Confining the equilibrium size of ¹A₁g in two electrons on four charges 2/3 (square)

Two electrons move in the continuum around fixed point charges: X(1), X(2), X(3) and X(4) go round a square of side R. In atomic units Ĥ = h₁ + h₂ + 1/r₁₂ + C/R, with h = −∇²/2 − (2/3)/r_X(1) − (2/3)/r_X(2) − (2/3)/r_X(3) − (2/3)/r_X(4). Here C/R is the centres' exact repulsion, so C is 4·(4/9)/1 + 2·(4/9)/1.414 ≈ 2.406. The point group is D4h, with X(1) at (0.71, 0, 0)R, X(2) at (0, 0.71, 0)R, X(3) at (−0.71, 0, 0)R and X(4) at (0, −0.71, 0)R. E(R) is the lowest level in ¹A₁g (totally symmetric). Where is its minimum, with the shape held fixed?

Bounds are rounded outwards (lower ones down, upper ones up), C is rounded down in the bound for small R, and each chord's constant term comes from its rounded slope. Gaps and percentages come from the printed numbers, and the gaps are rounded up.

At each size, h is replaced by certified lower bounds on its levels, and 1/r₁₂ by the smaller (Q r₁₂ Q)⁻¹ on a set Q of orbital pairs. That is Bazley's lower bound on E, and it also gives a ρ below the next level. A normalized ψ of K correlated Gaussians gives the upper bound λ, with residual r = (Ĥ − λ)ψ. For a shift c that makes Ĥ + c positive, (Ĥ − E)(Ĥ − ρ)/(Ĥ + c) ≥ 0. This weighted form of Temple's inequality puts E within the gap μ(ρ + c)/(ρ − λ) of λ, for a certified μ ≥ ⟨r|(Ĥ + c)⁻¹|r⟩, rounded up far enough to cover the rounding of λ. An uncertified scan with a small basis locates the well and guides the choice of sizes. At R = 1.77, where ρ = −0.313 and c = 2.311:

K | λ | weighted gap
8 | −0.82086 | 0.00220·1.998/0.50786 ≤ 0.00866
16 | −0.82162 | 0.000332·1.998/0.50862 ≤ 0.00131
32 | −0.821735 | 3.46×10⁻⁵·1.998/0.508735 ≤ 0.000136
64 | −0.8217471 | 3.05×10⁻⁶·1.998/0.5087471 ≤ 0.0000120
128 | −0.82174805 | 3.52×10⁻⁷·1.998/0.50874805 ≤ 0.00000139

The well's lowest upper bound is U = −0.82174805, at R = 1.77. Other sizes, each with its own c, can do with fewer Gaussians where they lie well above that:

R | Bazley | ρ | K | λ | weighted gap | best lower bound L | seconds
0.7 | −0.1756 | 0.861 | 8 | −0.1352 | 0.00298·4.824/0.9962 ≤ 0.0145 | −0.1497 | 8.8
1.35 | −0.8059 | −0.100 | 16 | −0.78322 | 0.000320·2.818/0.68322 ≤ 0.00132 | −0.78454 | 8.2
1.68 | −0.8362 | −0.245 | 32 | −0.820424 | 3.56×10⁻⁵·2.383/0.575424 ≤ 0.000148 | −0.820572 | 13
1.753 | −0.8375 | −0.309 | 128 | −0.82168922 | 2.65×10⁻⁷·2.279/0.51268922 ≤ 0.00000118 | −0.82169040 | 87
1.768 | −0.8372 | −0.312 | 128 | −0.82174530 | 4.04×10⁻⁷·1.997/0.50974530 ≤ 0.00000159 | −0.82174689 | 80
1.77 | −0.8371 | −0.313 | 128 | −0.82174805 | 3.52×10⁻⁷·1.998/0.50874805 ≤ 0.00000139 | −0.82174944 | 86
1.78 | −0.8372 | −0.316 | 128 | −0.82174541 | 3.65×10⁻⁷·2.003/0.50574541 ≤ 0.00000145 | −0.82174686 | 80
1.795 | −0.8369 | −0.319 | 128 | −0.82169178 | 3.62×10⁻⁷·1.991/0.50269178 ≤ 0.00000144 | −0.82169322 | 82
1.87 | −0.8349 | −0.335 | 64 | −0.8206088 | 2.92×10⁻⁶·1.929/0.4856088 ≤ 0.0000116 | −0.8206204 | 28
2.25 | −0.8118 | −0.385 | 16 | −0.80127 | 0.000334·1.676/0.41627 ≤ 0.00135 | −0.80262 | 8.5
4.5 | −0.6368 | −0.452 | 8 | −0.6338 | 0.00262·1.224/0.1818 ≤ 0.0177 | −0.6368 | 6.4
9.5 | −0.5020 | −0.468 | 8 | −0.5001 | 0.00181·1.369/0.0321 ≤ 0.0772 | −0.5020 | 7.2
20 | −0.4696 | −0.456 | 8 | −0.46921 | 0.000307·1.514/0.01321 ≤ 0.03519 | −0.4696 | 18

Scaling lengths by R turns R²Ĥ into a kinetic energy plus R times a fixed potential, so R²E is concave and lies above its chords. Between sizes a and b, R²(E − U) is therefore at least its own chord less |U|(R − a)(b − R). Give each size with L > U the reach w = R√((L − U)/|U|), rounded down. By Cauchy–Schwarz, E stays above U between two sizes whose reaches add up to more than the step between them:

R | L − U | w | w + next w, against the step
0.7 | 0.67204805 | 0.633 | 0.92 > 0.65
1.35 | 0.03720805 | 0.287 | 0.3505 > 0.33
1.68 | 0.00117605 | 0.0635 | 0.0781 > 0.073
1.753 | 0.00005765 | 0.0146 | 0.0167 > 0.015
1.768 | 0.00000116 | 0.0021 | —
1.77 | −0.00000139 | no reach | —
1.78 | 0.00000119 | 0.00214 | 0.01674 > 0.015
1.795 | 0.00005483 | 0.0146 | 0.0838 > 0.075
1.87 | 0.00112765 | 0.0692 | 0.4122 > 0.38
2.25 | 0.01912805 | 0.343 | 2.473 > 2.25
4.5 | 0.18494805 | 2.13 | 8.05 > 5
9.5 | 0.31974805 | 5.92 | 18.92 > 10.5
20 | 0.35214805 | 13 | —

For small R, uniting the centres and dropping the electrons' repulsion (1s², charge 8/3) gives E ≥ −64/9 + 2.4063/R, which is at least 0.90 up to R = 0.3. Its reach there is 0.434, and 1.067 > 0.4 joins it to R = 0.7. For large R, the lowest level of h is above −0.3127 at R = 20 and never falls on stretching (Lieb and Simon), so from there on E ≥ −0.6254 > U. Over all R, then, E is lowest between R = 1.768 and 1.78 (±0.34%). The chords there, rounded down to R²E ≥ 2.57860404 − 2.91133495R and 2.58755691 − 2.91639307R, keep E above −0.8217495 and −0.8217548, so that minimum is in [−0.8217548, −0.82174805]. The minimum is between 0.37730360 and 0.3773104 below separated centres with one 1s electron on a charge 2/3 and one 1s electron on another charge 2/3 (−2/9 − 2/9 = −4/9), a depth known to ±0.00090%. Other ways of breaking up, or of changing shape, may lie lower. Bazley's bounds alone first exceed U at R = 1.35 and 2.25, going outwards.